Cutting a C₁₀H₁₀ dication with one square into fragments: lower bounds in the Hubbard model

The neutral parent is C₁₀H₁₀, with the SMILES C=CC=CC=C1C=CC1=C. Its 10 carbons, numbered in that order, have one π orbital each, and the 10 bonds are 1–2–…–10 and 6–9. The Hamiltonian is H = −Σ tᵢⱼhᵢⱼ + U Σ nᵢ↑nᵢ↓, where hᵢⱼ = Σσ (c†ᵢσ cⱼσ + h.c.) hops along a bond. The hopping tᵢⱼ is 0.9 on 2–3, 4–5, 6–7, 6–9 and 8–9, and 1.1 on the other bonds, with U = 4.

We bound E₀, the lowest energy of this finite lattice model with eight π electrons, using interacting pieces of at most six atoms.

Bounds are rounded outwards (lower ones down, upper ones up, after a tiny safety margin that can shift even round values), unless marked “about”. Gaps and percentages come from the printed numbers.

From above, the best determinant found, which breaks spin symmetry with |n↑ − n↓| up to 0.80, gives −6.180 and a Lanczos vector of spin 0 over 44,100 determinants gives E₀ ≤ −7.496, with a hopping energy of −9.92. For a lower bound, put xᵢ = nᵢ − 1 and qᵢ = xᵢ²/2. Since Σxᵢ = −2, the on-site terms equal 4Σqᵢ − 4, and any multiple μ(Σxᵢ + 2) can be subtracted. If H is cut into pieces, E₀ is at least the sum of their lowest eigenvalues, each taken over all electron numbers N and spins S (Anderson's bound).

Start with the bonds. Each term is shared equally among those of the 10 pieces that contain it. Here μ = −2.4, which leaves a constant of 0.8. Like pieces share a row.

piece | how many | N, S | energy ≥
−1.1h₁₂ + 4q₁ + 2q₂ + 2.4x₁ + 1.2x₂ | 1 | 1, 1/2 | −1.405
−0.9h₂₃ + 2(q₂ + q₃) + 1.2(x₂ + x₃) | 2 | 1, 1/2 | −1.101
−1.1h₃₄ + 2(q₃ + q₄) + 1.2(x₃ + x₄) | 2 | 2, 0 | −1.417
−1.1h₅₆ + 2q₅ + (4/3)q₆ + 1.2x₅ + 0.8x₆ | 1 | 2, 0 | −1.536
−0.9h₆₇ + (4/3)q₆ + 2q₇ + 0.8x₆ + 1.2x₇ | 2 | 2, 0 | −1.167
−0.9h₆₉ + (4/3)(q₆ + q₉) + 0.8(x₆ + x₉) | 1 | 2, 0 | −1.253
−1.1h₉,₁₀ + (4/3)q₉ + 4q₁₀ + 0.8x₉ + 2.4x₁₀ | 1 | 2, 0 | −1.406

So E₀ ≥ 0.8 − 1.405 − 2×1.101 − 2×1.417 − 1.536 − 2×1.167 − 1.253 − 1.406 = −12.170. The pieces' ground states disagree: ⟨q₃⟩ is 0.147 in {3, 4} but 0.250 in {2, 3} (the trial state has 0.199). Moving a little of a term to the piece where it contributes the higher energy raises the sum.

The next table tunes the shares, then adds a free-electron piece that spans the whole graph (its minimum is −Σ|one-electron levels|), and then lets overlapping pieces trade terms Sᵢ·Sⱼ, xᵢxⱼ and longer hops that cancel in the sum. Each entry has its own tuned μ. A piece that lies inside a larger one is dropped. A linking piece is a bond that those rings miss, with its neighbours if that makes at most six.

pieces | how many | atoms in each | equal | tuned | free piece | trades | gap/hopping energy | seconds
bonds | 10 | 2 | −12.164 | −11.942 | −9.850 | −9.850 | 24% | 2.1
stars (an atom and its neighbours) | 8 | 3–4 | −9.588 | −8.968 | −8.921 | −8.569 | 11% | 3.7
connected triples | 12 | 3 | −10.210 | −9.595 | −9.154 | −8.758 | 13% | 5.0
squares with linking pieces | 6 | 4–5 | −9.108 | −8.227 | −8.227 | −8.117 | 6.3% | 5.3
connected sets of four | 13 | 4 | −9.396 | −8.264 | −8.264 | −8.113 | 6.2% | 11
bonds with all their neighbours | 5 | 4–6 | −8.643 | −7.812 | −7.812 | −7.796 | 3.0% | 10

For the bonds with all their neighbours, the three steps remove 72%, 0% and 1% of the equal shares' gap. Without the free piece, the tuned bonds do worse than simply dropping U, which gives about −11.73.

Here is a whole certificate on the bonds with all their neighbours, with the shares from the column “tuned” rounded. Here μ = −1.5, which leaves a constant of −1. Two pieces are left with no terms. A piece's slack is its mean in the trial state less its bound.

piece | copies | N, S | energy ≥ | slack
−1.1h₁₂ − 0.9h₂₃ − 0.5h₃₄ + 4(q₁ + q₂) + 3.3q₃ + 0.4q₄ + 1.5(x₁ + x₂) + 1.2x₃ + 0.2x₄ | 1 | 3, 1/2 | −1.870 | 0.057
−0.6h₃₄ − 0.9h₄₅ − 0.5h₅₆ + 0.7q₃ + 3.6q₄ + 3.2q₅ + 0.5q₆ + 0.3x₃ + 1.3x₄ + 1.1x₅ + 0.2x₆ | 1 | 3, 1/2 | −1.530 | 0.177
−0.6h₅₆ − 0.9(h₆₇ + h₆₉ + h₈₉) − 1.1(h₇₈ + h₉,₁₀) + 0.8q₅ + 3.5q₆ + 4(q₇ + q₈ + q₉ + q₁₀) + 0.4x₅ + 1.3x₆ + 1.5(x₇ + x₈ + x₉ + x₁₀) | 1 | 5, 1/2 | −3.421 | 0.090

So E₀ ≥ −1 − 1.870 − 1.530 − 3.421 = −7.821. The slacks add up to 0.324, which is this certificate's gap up to rounding, and 55% of that lies in the piece on {3, 4, 5, 6}. The best entry in the table of all the cuts gives −7.796 ≤ E₀ ≤ −7.496.